Anticommuting sets for the transverse-field Ising model on an infinite comb

Each site has a spin ½ with Pauli matrices X, Y, Z, and a string is a product of these. H is the sum of h over all shifts of the site numbers by multiples of 2. Enclose the ground-state energy per cell, e₀, for
  (a) h = −3Z₁Z₂ − 3Z₁Z₃ − 4X₁ − X₂
  (b) h = 2Z₁Z₂ + Z₁Z₃ − 2X₁ − 2X₂
  (c) h = Z₁Z₂ + Z₁Z₃ − 3X₁ − 3X₂
  (d) h = Z₁Z₂ + 4Z₁Z₃ − 2X₁ − X₂

Bounds are rounded outwards (lower ones down, upper ones up). Percentages come from the rounded numbers as printed.

(a) Giving each term its own lowest eigenvalue, e₀ ≥ −11. After averaging the state over shifts, a string and its shifts have the same mean. These terms anticommute:
  Z₁Z₂ with X₁, X₂
  Z₁Z₃ with X₁, X₃
A sum Σ aP of mutually anticommuting strings squares to Σ a², so it is at least −√(Σ a²). Splitting the terms into such groups,
  −4X₁ − 3Z₁Z₃ ≥ −√(16 + 9) = −5
  −X₂ − 3Z₁Z₂ ≥ −√(1 + 9) = −√10
and e₀ ≥ −5 − √10 ≥ −8.1623.

Putting a = ⟨P⟩ gives Σ⟨P⟩² ≤ 1 on any such set. These inequalities can be added with weights, even where the sets overlap. The weighted sets
  3 × {Z₁Z₂, X₁}
  2 × {Z₁Z₂, X₂}
  5 × {Z₁Z₃, X₁}
add up to 5⟨Z₁Z₂⟩² + 5⟨Z₁Z₃⟩² + 8⟨X₁⟩² + 2⟨X₂⟩² ≤ 10. By Cauchy–Schwarz, with each squared coupling divided by its coefficient in that sum,
  ⟨h⟩² ≤ 10·(9/5 + 9/5 + 16/8 + 1/2) = 61,
so e₀ ≥ −√61 ≥ −7.8103.

For an upper bound, take these blocks side by side (unnormalized, with Z = 1 on ↑), repeated every two sites:
  |↑⟩ + 4|↓⟩ on site 1, with ⟨X₁⟩ = 8/17, ⟨Z₁⟩ = −15/17
  |↑⟩ + 5|↓⟩ on site 2, with ⟨X₂⟩ = 5/13, ⟨Z₂⟩ = −12/13
A term's mean is the product of its parts' means in the blocks. This gives ⟨h⟩ = −3·(−15/17)·(−12/13) − 3·(−15/17)·(−15/17) − 4·(8/17) − 5/13 ≤ −7.0460.

Hence −7.8103 ≤ e₀ ≤ −7.0460, a gap of 11% of the trial energy's depth below the spectrum's mean (at 0). A ring of 12 sites gives −7.088 (uncertified).

(b) Term by term, e₀ ≥ −7. Grouping the terms,
  −2X₁ + Z₁Z₃ ≥ −√(4 + 1) = −√5
  −2X₂ + 2Z₁Z₂ ≥ −√(4 + 4) = −2√2
and e₀ ≥ −2√2 − √5 ≥ −5.0645.

The weighted sets
  1 × {Z₁Z₂, X₁}
  3 × {Z₁Z₂, X₂}
  2 × {Z₁Z₃, X₁}
add up to 4⟨Z₁Z₂⟩² + 2⟨Z₁Z₃⟩² + 3⟨X₁⟩² + 3⟨X₂⟩² ≤ 6. By Cauchy–Schwarz,
  ⟨h⟩² ≤ 6·(4/4 + 1/2 + 4/3 + 4/3) = 25,
so e₀ ≥ −5.

For an upper bound, take these blocks side by side, repeated every four sites:
  2|↑↑⟩ + 2|↑↓⟩ + 6|↓↑⟩ + 3|↓↓⟩ on sites 1 and 2, with ⟨X₁⟩ = 36/53, ⟨Z₁⟩ = −37/53, ⟨X₂⟩ = 44/53, ⟨Z₁Z₂⟩ = −27/53
  3|↑↑⟩ + 6|↑↓⟩ + 2|↓↑⟩ + 2|↓↓⟩ on sites 3 and 4, with ⟨X₃⟩ = 36/53, ⟨Z₃⟩ = 37/53, ⟨X₄⟩ = 44/53, ⟨Z₃Z₄⟩ = −27/53
The terms of h and of its shift by 2 give e₀ ≤ [2·(−27/53) + (−37/53)·(37/53) − 2·(36/53) − 2·(44/53) + 2·(−27/53) + (37/53)·(−37/53) − 2·(36/53) − 2·(44/53)]/2 ≤ −4.5250.

Hence −5 ≤ e₀ ≤ −4.5250, a gap of 10% of the trial energy's depth below the spectrum's mean (at 0). A ring of 12 sites gives −4.639.

(c) Term by term, e₀ ≥ −8. Grouping the terms,
  −3X₁ + Z₁Z₃ ≥ −√(9 + 1) = −√10
  −3X₂ + Z₁Z₂ ≥ −√(9 + 1) = −√10
and e₀ ≥ −2√10 ≥ −6.3246.

For an upper bound, take the state, repeated every two sites:
  5|↑↑⟩ + 6|↑↓⟩ + 6|↓↑⟩ + 5|↓↓⟩ on sites 1 and 2, with ⟨X₁⟩ = ⟨X₂⟩ = 60/61, ⟨Z₁⟩ = 0, ⟨Z₁Z₂⟩ = −11/61
This gives ⟨h⟩ = −11/61 − 3·(60/61) − 3·(60/61) = −371/61 ≤ −6.0819.

Hence −6.3246 ≤ e₀ ≤ −6.0819, a gap of 4.0% of the trial energy's depth below the spectrum's mean (at 0). A ring of 12 sites gives −6.169.

(d) Term by term, e₀ ≥ −8. Grouping the terms,
  −2X₁ + 4Z₁Z₃ ≥ −√(4 + 16) = −2√5
  −X₂ + Z₁Z₂ ≥ −√(1 + 1) = −√2
and e₀ ≥ −√2 − 2√5 ≥ −5.8864.

For an upper bound, take these blocks side by side, repeated every four sites:
  2|↑⟩ + |↓⟩ on site 2, with ⟨X₂⟩ = 4/5, ⟨Z₂⟩ = 3/5
  |↑↑⟩ + 7|↑↓⟩ + |↓↓⟩ on sites 3 and 5, with ⟨X₃⟩ = ⟨X₅⟩ = 14/51, ⟨Z₃⟩ = 49/51, ⟨Z₅⟩ = −49/51, ⟨Z₃Z₅⟩ = −47/51
  |↑⟩ + 2|↓⟩ on site 4, with ⟨X₄⟩ = 4/5, ⟨Z₄⟩ = −3/5
The terms of h and of its shift by 2 give e₀ ≤ [(−49/51)·(3/5) + 4·(−49/51)·(49/51) − 2·(14/51) − 4/5 + (49/51)·(−3/5) + 4·(−47/51) − 2·(14/51) − 4/5]/2 ≤ −5.6148.

Hence −5.8864 ≤ e₀ ≤ −5.6148, a gap of 4.8% of the trial energy's depth below the spectrum's mean (at 0). A ring of 12 sites gives −5.648.